The Jordan–Wigner solution of a cluster–Ising model in a field on an open chain of four sites

Each site has a spin ½ with Pauli matrices X, Y, Z, and a string is a product of these. Enclose the lowest eigenvalue E₀ of
  (a) H = 2X₁Z₂X₃ − X₂Z₃X₄ + X₁X₂ + X₂X₃ − X₃X₄ − Z₁ − Z₂ − Z₃ − Z₄
  (b) H = −X₁Z₂X₃ − X₂Z₃X₄ − X₁X₂ − X₂X₃ − X₃X₄ − Z₁ − Z₂ − Z₃ − Z₄
  (c) H = −3X₁Z₂X₃ − 3X₂Z₃X₄ − X₁X₂ − X₂X₃ − X₃X₄ − 3Z₁ − 3Z₂ − 3Z₃ − 3Z₄
  (d) H = −2X₁Z₂X₃ − 3X₂Z₃X₄ − X₁X₂ − X₂X₃ + X₃X₄ − 3Z₁ − Z₂ − Z₃ − Z₄

Bounds, including intermediate ones, are rounded outwards (lower ones down, upper ones up). Percentages come from the rounded numbers as printed.

(a) Let aⱼ = Z₁⋯Zⱼ₋₁Xⱼ and bⱼ = Z₁⋯Zⱼ₋₁Yⱼ, which all anticommute and square to 1. Then X₁Z₂X₃ = ia₃b₁, X₂Z₃X₄ = ia₄b₂, X₁X₂ = ia₂b₁, X₂X₃ = ia₃b₂, X₃X₄ = ia₄b₃, Z₁ = −ia₁b₁, Z₂ = −ia₂b₂, Z₃ = −ia₃b₃, Z₄ = −ia₄b₄. So H = Σ Mⱼₖ iaⱼbₖ. Rotating the a's and the b's separately makes M diagonal, so the levels are Σ ±ε over its singular values ε.

Here M = [[1, 0, 0, 0], [1, 1, 0, 0], [2, 1, 1, 0], [0, −1, −1, 1]] and MMᵀ = [[1, 1, 2, 0], [1, 2, 3, −1], [2, 3, 6, −2], [0, −1, −2, 3]], with characteristic polynomial x⁴ − 12x³ + 28x² − 12x + 1. Its roots x = ε² give
  0.33 < ε < 0.34, where it goes from about 0.0099 to −0.031
  0.64 < ε < 0.65, where it goes from about −0.014 to 0.055
  1.55 < ε < 1.56, where it goes from about 0.70 to −0.25
  3 < ε < 3.01, where it goes from about −26 to 4.3
The lowest level is at least −0.34 − 0.65 − 1.56 − 3.01 = −5.56 and at most −5.520.

So −5.560 ≤ E₀ ≤ −5.520, and the gap 2ε to the next level is at least 0.66. The term-by-term bound, −10, is 80% deeper than this lower bound.

(b) Here M = [[1, 0, 0, 0], [−1, 1, 0, 0], [−1, −1, 1, 0], [0, −1, −1, 1]] and MMᵀ = [[1, −1, −1, 0], [−1, 2, 0, −1], [−1, 0, 3, 0], [0, −1, 0, 3]], with characteristic polynomial x⁴ − 9x³ + 26x² − 24x + 1. Its roots x = ε² give
  0.2 < ε < 0.21, where it goes from about 0.081 to −0.0086
  1.33 < ε < 1.34, where it goes from about −0.12 to 0.026
  1.82 < ε < 1.83, where it goes from about 0.066 to −0.026
  1.95 < ε < 1.96, where it goes from about −0.086 to 0.057
The lowest level is at least −0.21 − 1.34 − 1.83 − 1.96 = −5.34 and at most −5.300.

So −5.340 ≤ E₀ ≤ −5.300, and the gap 2ε to the next level is at least 0.4. The term-by-term bound, −9, is 69% deeper than this lower bound.

(c) Here M = [[3, 0, 0, 0], [−1, 3, 0, 0], [−3, −1, 3, 0], [0, −3, −1, 3]] and MMᵀ = [[9, −3, −9, 0], [−3, 10, 0, −9], [−9, 0, 19, 0], [0, −9, 0, 19]], with characteristic polynomial x⁴ − 57x³ + 1002x² − 5320x + 6561. Its roots x = ε² give
  1.32 < ε < 1.33, where it goes from about 41 to −20
  2.49 < ε < 2.5, where it goes from about −13 to 61
  4.86 < ε < 4.87, where it goes from about 51 to −11
  5.03 < ε < 5.04, where it goes from about −23 to 53
The lowest level is at least −1.33 − 2.5 − 4.87 − 5.04 = −13.74 and at most −13.700.

So −13.740 ≤ E₀ ≤ −13.700, and the gap 2ε to the next level is at least 2.64. The term-by-term bound, −21, is 53% deeper than this lower bound.

(d) Here M = [[3, 0, 0, 0], [−1, 1, 0, 0], [−2, −1, 1, 0], [0, −3, 1, 1]] and MMᵀ = [[9, −3, −6, 0], [−3, 2, 1, −3], [−6, 1, 6, 4], [0, −3, 4, 11]], with characteristic polynomial x⁴ − 28x³ + 200x² − 92x + 9. Its roots x = ε² give
  0.37 < ε < 0.38, where it goes from about 0.082 to −0.20
  0.58 < ε < 0.59, where it goes from about −0.37 to 0.043
  3.48 < ε < 3.49, where it goes from about 5.2 to −27
  3.92 < ε < 3.93, where it goes from about −19 to 40
The lowest level is at least −0.38 − 0.59 − 3.49 − 3.93 = −8.39 and at most −8.350.

So −8.390 ≤ E₀ ≤ −8.350, and the gap 2ε to the next level is at least 0.74. The term-by-term bound, −14, is 67% deeper than this lower bound.